Driven Jaynes–Cummings model: lowest level of a sector

A doublet (σz = ±1, σ₊ = σ₋† = |↑⟩⟨↓|) couples to an untruncated oscillator a. In units of a's quantum,
H = a†a + 2.5σz + (aσ₊ + a†σ₋) + (σ₊ + σ₋).
Enclose the lowest energy E among the states that H connects to |0,↓⟩ (no quanta).

Bounds, which may include a small safety margin, are rounded outwards (lower ones down, upper ones up). Gaps, misses and percentage errors come from the printed numbers.

aσ₊ annihilates |0,↓⟩, and σ₊ and a†σ₋ alternately generate |0,↓⟩, |0,↑⟩, |1,↓⟩, |1,↑⟩, |2,↓⟩, …. In this chain d(n) = ⟨n|H|n⟩ and β(n) = ⟨n−1|H|n⟩², counting sites from 0.
|j,↓⟩: d(2j) = j − 2.5, β(2j) = j.
|j,↑⟩: d(2j+1) = j + 2.5, β(2j+1) = 1.
Thus d = −2.5, 2.5, −1.5, 3.5, −0.5, 4.5, 0.5, 5.5, … and β = 0, 1, 1, 1, 2, 1, 3, 1, ….

For any weight q > 0, a link can lower the energy by at most qψ(n)² + (β/q)ψ(n−1)², by a completed square. So H ≥ diag R, with R(n) = d(n) − q(n) − β(n+1)/q(n+1) and q(0) = 0. The weights q(2j) = j and q(2j+1) = 4 give
R(2j) = j − 2.5 − j − 0.25 = −2.75,
R(2j+1) = j + 2.5 − 4 − 1 = j − 2.5.
So R = −2.75, −2.5, −2.75, −1.5, −2.75, … and E ≥ R(0) = −2.75.

Now keep sites 0 to 4 exact. For the tail, q(2j) = 0.8j and q(2j+1) = 4 give
R(2j) = j − 2.5 − 0.8j − 0.25 = 0.2j − 2.75,
R(2j+1) = j + 2.5 − 4 − 1.25 = j − 2.75.
Beyond site 4, R(n) ≥ R(6) = −2.15 ≥ x = −2.7341, so there the pivots of H − x, eliminated inwards by p(n) = d(n) − x − β(n+1)/p(n+1), are at least q(n). From q(5) = 4, rounding down:
p(4): 2.2341 − 1/4 → 1.9841
p(3): 6.2341 − 2/1.9841 → 5.226
p(2): 1.2341 − 1/5.226 → 1.0427
p(1): 5.2341 − 1/1.0427 → 4.275
p(0): 0.2341 − 1/4.275 → 0.0001
All are positive, so E ≥ −2.7341. The state ψ = (100, −23, 22, −4, 3) has Σψ² = 11038 and Σdψ² = −25000 + 1322.5 − 726 + 56 − 4.5 = −24352, and the links subtract 2(2300√1 + 506√1 + 88√1 + 12√2) ≥ 5821.9, so ⟨H⟩ ≤ (−24352 − 5821.9)/11038 ≤ −2.7336.

The coupling lowers the level by S = d(0) − E ≈ 0.234. Each row is a separate certificate, whose pivots keep more digits than the worked ones.
last site kept | lower (pivots) | upper (chain cut there) | gap/S | time
1 | −2.751 | −2.692 | 0.25 | 4 ms
2 | −2.737 | −2.726 | 0.047 | 3 ms
3 | −2.7344 | −2.7325 | 0.0081 | 3 ms
5 | −2.733865 | −2.733842 | 9.8e-5 | 2 ms
6 | −2.7338593 | −2.7338577 | 6.8e-6 | 2 ms
8 | −2.7338585540 | −2.7338585471 | 2.9e-8 | 2 ms

The bound −2.75 misses by 6.9% of S, of which 89% is ⟨R⟩ − R(0) and 11% the dropped squares. Uncertified, ⟨a†a⟩ ≈ 0.0485 and ⟨σz⟩ ≈ −0.898.

Second-order perturbation theory about site 0 gives −2.5 − 1/5 ≈ −2.700, which is too high by 14% of S. Fourth order adds (1/5²)(1/5 − 1/1) ≈ −0.032, and the sum, −2.732, is too high by 0.79% of S.

With the couplings scaled by λ, new round weights, and the miss and S taken from each row's upper bound:
λ | bound from the least R | E | its miss/S
0.25 | −2.5250 | [−2.5127, −2.5126] | 98%
0.5 | −2.5625 | [−2.5521, −2.5520] | 20%
1.5 | −3.250 | [−3.121, −3.120] | 21%
2 | −4.100 | [−3.773, −3.772] | 26%
3 | −8.13 | [−5.76, −5.75] | 73%